Band bottom of an orthorhombic array of quantum dots with space group Pmna

A particle in the infinite continuum has H = −∇²/(4π²) + V. The cell is spanned by perpendicular vectors of lengths 1, 1.25 and 1.5. With centres in fractional coordinates, V = −2.5 in balls of radius 0.15 centred at (0, 0, 0) and (1/2, 0, 1/2); V = −5 in balls of radius 0.11 centred at (0, 0.45, 1/4), (0, 0.55, 3/4), (1/2, 0.45, 1/4) and (1/2, 0.55, 3/4); and V = 0 elsewhere. Bound its least energy E₀.

Bounds are rounded outwards (lower ones down, upper ones up), and each term in a sum's upper bound is rounded up. Percentage widths come from the printed numbers.

The balls fill f = 2×(4π/3)×0.15³/1.875 ≈ 0.01508 and 4×(4π/3)×0.11³/1.875 ≈ 0.011894 of the cell. So ⟨V⟩ ≈ −0.0972, its variance is σ² ≈ 0.3822, and −5 ≤ E₀ ≤ −0.097. Wave vectors are listed in the reciprocal basis, so exp(2πi G·r) is periodic for integers G = (h, j, l), and |G|² = h² + 0.64j² + (4/9)l². The ground state is periodic, and every wave but the constant has kinetic energy t = |G|² ≥ 4/9. Temple's bound fails, since 4/9 − 5 doesn't exceed ⟨V⟩. Capping all those t at 4/9 lowers H to 4/9 + V minus 4/9 times the projector on the constant. So E is a lower bound if 4/9 + V − E is positive, with harmonic mean at least 4/9. At E = −4.562 that mean is 1/(0.01508/(4/9 + 2.062) + 0.011894/(4/9 − 0.438) + 0.973026/(4/9 + 4.562)) ≈ 0.4888.

The Fourier coefficients are V(G) = Σ V f F S, where F = 3(sin x − x cos x)/x³ at x = 2π|G| × radius, and S is the mean of exp(−2πi G·r) over the centres. Let w sum |V(G)|² over a set of equivalent G, so that by Parseval the w total σ². Among the first shells, it vanishes for (0, 0, 1), (1, 0, 0) and (1, 1, 0). Off the constant, H ≥ t − 5, so by the Schur complement any E below −41/9 with Σ w/(t − 5 − E) ≤ ⟨V⟩ − E is a lower bound. Try E = −4.556, with F and w calculated from unrounded values:

G | count | t | x | F | S | w | w/(t − 0.444) ≤
(0, 1, 0) | 2 | 0.64 | 0.75, 0.55 | 0.944, 0.970 | 1, −0.951 | 0.000741 | 0.0038
(0, 1, 1) | 4 | 244/225 | 0.98, 0.72 | 0.907, 0.949 | 0, −0.309 | 0.00122 | 0.0020
(1, 0, 1) | 4 | 13/9 | 1.13, 0.83 | 0.877, 0.933 | 1, 0 | 0.00438 | 0.0044
(0, 0, 2) | 2 | 16/9 | 1.26, 0.92 | 0.851, 0.918 | 1, −1 | 0.00101 | 0.0008
(1, 1, 1) | 8 | 469/225 | 1.36, 1.00 | 0.827, 0.904 | 1, 0 | 0.00777 | 0.0048

The remaining 0.3671, or 96% of σ², has t ≥ 544/225 and adds at most 0.1860. The total, 0.2018, is under ⟨V⟩ − E ≥ 4.4588, so E₀ ≥ −4.556, which beats −4.562.

Now keep all waves below t = Λ, and write [g] for a function's matrix in them. Schur's bound subtracts ([V²] − [V]²)/(Λ − 5 − E) from [V]. Capping the kinetic energy at Λ replaces [V] by [1/(Λ + V − E)]⁻¹ − Λ + E, since a positive g is at least [1/g]⁻¹. Either way, E is a lower bound if t plus that matrix has no eigenvalue below E.

waves | Λ | Ritz (upper) | Schur | capped | width/(⟨V⟩ − E₀) | time
1 | 4/9 | −0.09 | −4.64 | −4.57 | 3972% | 7 ms
15 | 1.64 | −0.10 | −3.72 | −3.43 | 2952% | 11 ms
51 | 3.56 | −0.12 | −2.34 | −1.82 | 1507% | 19 ms
151 | 7.20 | −0.16 | −0.74 | −0.46 | 266% | 62 ms
405 | 13.8 | −0.190 | −0.286 | −0.259 | 61% | 0.3 s
961 | 25.3 | −0.210 | −0.233 | −0.230 | 18% | 3.6 s

So −0.230 ≤ E₀ ≤ −0.210. The table's percentages take ⟨V⟩ − E₀ as 0.1128. From 151 waves on, the width falls about as Λ^−2.2. The Ritz state has kinetic energy 0.24, and 3.4% and 7.3% of its weight in the two sets of balls, which fill 1.5% and 1.2%.

Second-order perturbation theory has Σw/t ≈ 0.0012 + 0.0011 + 0.0030 + 0.0006 + 0.0037, plus at most 0.1519. Its energy, in [−0.259, −0.106], isn't placed on either side of E₀ by these bounds.

At other strengths:

V scaled by | ⟨V⟩ | capped, one wave | E₀ from 405 waves
−1 | 0.097 | 0.010 | [0.0596, 0.0643]
0.25 | −0.024 | −0.814 | [−0.0289, −0.0278]
1 | −0.097 | −4.562 | [−0.259, −0.190]
4 | −0.389 | −19.561 | [−11.3, −5.8]